The binding threshold of a well with an algebraic tail in four dimensions

(a) A particle in four dimensions has H = −∇² + V with V = gP and P = 1/(1 + r²) − 3/(1 + r²)² (ħ²/2m = 1). Enclose the coupling g* > 0 above which it has a negative level.
(b) Enclose the coupling g* > 0 above which it has a negative level with angular momentum ℓ = 1. The rest is as in (a).
(c) Enclose the coupling g* > 0 above which it has a negative level with angular momentum ℓ = 3. The rest is as in (a).

Bounds are rounded outwards (lower ones down, upper ones up). Gaps and percentages come from the rounded numbers as printed.

(a) A lowest bound state would be nodeless, and so lie among radial states. Here ∇²ψ = ψ″ + 3ψ′/r, with weight r³. Put y = 1/(1 + r²) ∈ (0, 1], so that y′ = −2ry², r² = 1/y − 1 and P = y − 3y². For real W(r), integrating ‖ψ′ + Wψ‖² by parts gives H = A†A + U, with A = d/dr + W and U = V + div W − W², where div W = W′ + 3W/r. As A†A ≥ 0, H ≥ inf U, and a number lies under U if the difference can be written with no negative term. If U ≥ 0 at some g, nothing binds there or at any smaller g.

At g = 23/3, W = 23ry/6 has
  div W = 23y/3 + 23y²/3 and W² = 529y/36 − 529y²/36
  U = 23y/36 − 23y²/36 = (23/36)y(1 − y) ≥ 0
so g* ≥ 23/3.

Take ψ = φ = y². Averaging over the normalized φ², ⟨yⁿ⁺¹⟩/⟨yⁿ⟩ = (n + 2)/(n + 4), so ⟨y⟩ = 1/2 and ⟨y²⟩ = 3/10. Then
  kinetic = ⟨16y − 16y²⟩ = 8 − 24/5 = 16/5
  potential/g = ⟨y − 3y²⟩ = 1/2 − 9/10 = −2/5
so it binds once g > (16/5)/(2/5) = 8, and g* ≤ 8.

So 7.66 ≤ g* ≤ 8.00, a gap of 4.3% of g* itself. Numerically (uncertified) g* ≈ 8.000. On the same scale the lower bound misses it by 4.3%, and the upper by under 0.01%.

(b) Writing ψ = rYf(r), with Y a spherical harmonic, makes f a radial function in 6 dimensions, with ∇²f = f″ + 5f′/r and weight r⁵. For real W(r), integrating ‖f′ + Wf‖² by parts gives H = A†A + U, with A = d/dr + W and U = V + div W − W², where div W = W′ + 5W/r.

At g = 20, W = 20ry/3 has
  div W = 80y/3 + 40y²/3 and W² = 400y/9 − 400y²/9
  U = 20y/9 − 20y²/9 = (20/9)y(1 − y) ≥ 0
so g* ≥ 20.

Take f = φ = y^(7/2). Averaging over the normalized φ², ⟨yⁿ⁺¹⟩/⟨yⁿ⟩ = (n + 4)/(n + 7), so ⟨y⟩ = 4/7 and ⟨y²⟩ = 5/14. Then
  kinetic = ⟨49y − 49y²⟩ = 28 − 35/2 = 21/2
  potential/g = ⟨y − 3y²⟩ = 4/7 − 15/14 = −1/2
so it binds once g > (21/2)/(1/2) = 21, and g* ≤ 21.

So 20.00 ≤ g* ≤ 21.00, a gap of 4.8% of g* itself. Numerically (uncertified) g* ≈ 21.000. On the same scale the lower bound misses it by 4.8%, and the upper by under 0.01%.

(c) Writing ψ = r³Yf(r), with Y a spherical harmonic, makes f a radial function in 10 dimensions, with ∇²f = f″ + 9f′/r and weight r⁹. For real W(r), integrating ‖f′ + Wf‖² by parts gives H = A†A + U, with A = d/dr + W and U = V + div W − W², where div W = W′ + 9W/r.

At g = 63, W = 38ry/3 has
  div W = 304y/3 + 76y²/3 and W² = 1444y/9 − 1444y²/9
  U = 35y/9 − 29y²/9 = y(35/9 − 29y/9) ≥ 0
so g* ≥ 63.

Take f = φ = y^(13/2). Averaging over the normalized φ², ⟨yⁿ⁺¹⟩/⟨yⁿ⟩ = (n + 8)/(n + 13), so ⟨y⟩ = 8/13 and ⟨y²⟩ = 36/91. Then
  kinetic = ⟨169y − 169y²⟩ = 104 − 468/7 = 260/7
  potential/g = ⟨y − 3y²⟩ = 8/13 − 108/91 = −4/7
so it binds once g > (260/7)/(4/7) = 65, and g* ≤ 65.

So 63.00 ≤ g* ≤ 65.00, a gap of 3.1% of g* itself. Numerically (uncertified) g* ≈ 65.000. On the same scale the lower bound misses it by 3.1%, and the upper by under 0.01%.